Ground-state bootstrap of three planar rotors with gear-like coupling

The angles φⱼ have period 2π, and nⱼ = −i ∂/∂φⱼ has no cut-off. H = n₁² + n₂² + n₃² + V, with
  V = −2 cos(φ₂ + φ₃) − 2 cos 3φ₁ − 2 cos(2φ₁ + φ₂) − 2 cos 3φ₂ − 2 cos 3φ₃.
Bound the ground energy E₀ on both sides.

Bounds are rounded outwards (lower ones down, upper ones up). Gaps and growth factors come from the printed numbers.

The ground state is invariant under (φ₁, φ₂, φ₃) → (−φ₁, −φ₂, −φ₃). For an angle θ, write i[H, θ] = 2κm with [θ, m] = i, and V′ = i[m, V]. The stationarity of m sin tθ is the recursion 2κt⟨m cos tθ m⟩ = ⟨V′ sin tθ⟩ − ½κt³⟨cos tθ⟩. For instance, at t = 1:
  θ = 3φ₁: κ = 9, m = (1/3)n₁, V′ = (6 sin 3φ₁ + 4 sin(2φ₁ + φ₂))/3
    ⟨m cos θ m⟩ = (6 + 4⟨cos(φ₁ − φ₂)⟩ − 27⟨cos 3φ₁⟩ − 6⟨cos 6φ₁⟩ − 4⟨cos(5φ₁ + φ₂)⟩)/108
  θ = 2φ₁ + φ₂: κ = 5, m = 0.4n₁ + 0.2n₂, V′ = 0.4 sin(φ₂ + φ₃) + 2.4 sin 3φ₁ + 2 sin(2φ₁ + φ₂) + 1.2 sin 3φ₂
    ⟨m cos θ m⟩ = 0.1 + 0.12⟨cos(φ₁ − φ₂)⟩ − 0.25⟨cos(2φ₁ + φ₂)⟩ + 0.02⟨cos(2φ₁ − φ₃)⟩ + 0.06⟨cos(2φ₁ − 2φ₂)⟩ − 0.02⟨cos(2φ₁ + 2φ₂ + φ₃)⟩ − 0.12⟨cos(5φ₁ + φ₂)⟩ − 0.1⟨cos(4φ₁ + 2φ₂)⟩ − 0.06⟨cos(2φ₁ + 4φ₂)⟩
  θ = 3φ₂: κ = 9, m = (1/3)n₂, V′ = (2 sin(φ₂ + φ₃) + 2 sin(2φ₁ + φ₂) + 6 sin 3φ₂)/3
    ⟨m cos θ m⟩ = (6 − 27⟨cos 3φ₂⟩ + 2⟨cos(2φ₂ − φ₃)⟩ + 2⟨cos(2φ₁ − 2φ₂)⟩ − 2⟨cos(4φ₂ + φ₃)⟩ − 2⟨cos(2φ₁ + 4φ₂)⟩ − 6⟨cos 6φ₂⟩)/108

For a real periodic F, H is the local energy ε = (H exp F)/exp F plus a positive form in the operators ∂ⱼ − ∂ⱼF. Take
  F = 0.27 cos(φ₂ + φ₃) + 0.21 cos 3φ₁ + 0.17 cos(2φ₁ + φ₂) + 0.2 cos 3φ₂ + 0.21 cos 3φ₃
  ∂₁F = −0.63 sin 3φ₁ − 0.34 sin(2φ₁ + φ₂)
  ∂₂F = −0.27 sin(φ₂ + φ₃) − 0.17 sin(2φ₁ + φ₂) − 0.6 sin 3φ₂
  ∂₃F = −0.27 sin(φ₂ + φ₃) − 0.63 sin 3φ₃
  ε = −0.72205 − 0.2142 cos(φ₁ − φ₂) − 1.46 cos(φ₂ + φ₃) − 0.11 cos 3φ₁ − 1.15 cos(2φ₁ + φ₂) − 0.0459 cos(2φ₁ − φ₃) − 0.2 cos 3φ₂ − 0.162 cos(2φ₂ − φ₃) − 0.1701 cos(φ₂ − 2φ₃) − 0.11 cos 3φ₃ − 0.102 cos(2φ₁ − 2φ₂) + 0.0729 cos(2φ₂ + 2φ₃) + 0.0459 cos(2φ₁ + 2φ₂ + φ₃) + 0.162 cos(4φ₂ + φ₃) + 0.1701 cos(φ₂ + 4φ₃) + 0.19845 cos 6φ₁ + 0.2142 cos(5φ₁ + φ₂) + 0.07225 cos(4φ₁ + 2φ₂) + 0.102 cos(2φ₁ + 4φ₂) + 0.18 cos 6φ₂ + 0.19845 cos 6φ₃
A sum of squares proves ε ≥ −3.9, so E₀ ≥ −3.9.

At level L, an operator O combines products of up to L of V's exponentials, and of up to L − 1 with one nⱼ. Every state has ⟨O†O⟩ ≥ 0, and the ground state is stationary and has ⟨O†[H, O]⟩ ≥ 0 too. The least and greatest ⟨H⟩ that they allow bound E₀, by exactly checked semidefinite duals. The gap is from the lower bound to the best trial energy, relative to the energy gained from V, −E₀ ≈ 2.03.

L | operators | lower, from ⟨O†O⟩ alone | lower | upper | gap | seconds
1 | 14 | −3.63 | −2.84 | none | 0.40 | 0.1
2 | 94 | −2.15 | −2.092 | 3.91 | 0.032 | 63

Trial states give E₀ ≤ −1.82 (a product state) and E₀ ≤ −2.027 (all |nⱼ| ≤ 9). With constraints left out at level 2:

restriction | lower | distance from the best trial energy grows by
⟨O†[H, O]⟩ ≥ 0 only at level 1, stationarity kept | −2.121 | ×1.4
no new operator uses 2φ₁ + φ₂ | −2.25 | ×3.4
no new operator uses φ₂ + φ₃ | −2.22 | ×3.0

The constraints bound other means too. The last two columns are uncertified.

mean of | certified at level 2, with ⟨H⟩ ≤ the trial energy | an optimum of ⟨O†O⟩ ≥ 0 at level 1 | product state
cos(2φ₁ + φ₂) | [0.39, 0.59] | 0.61 | 0.51
cos(φ₂ + φ₃) | [0.62, 0.77] | 0.75 | 0.72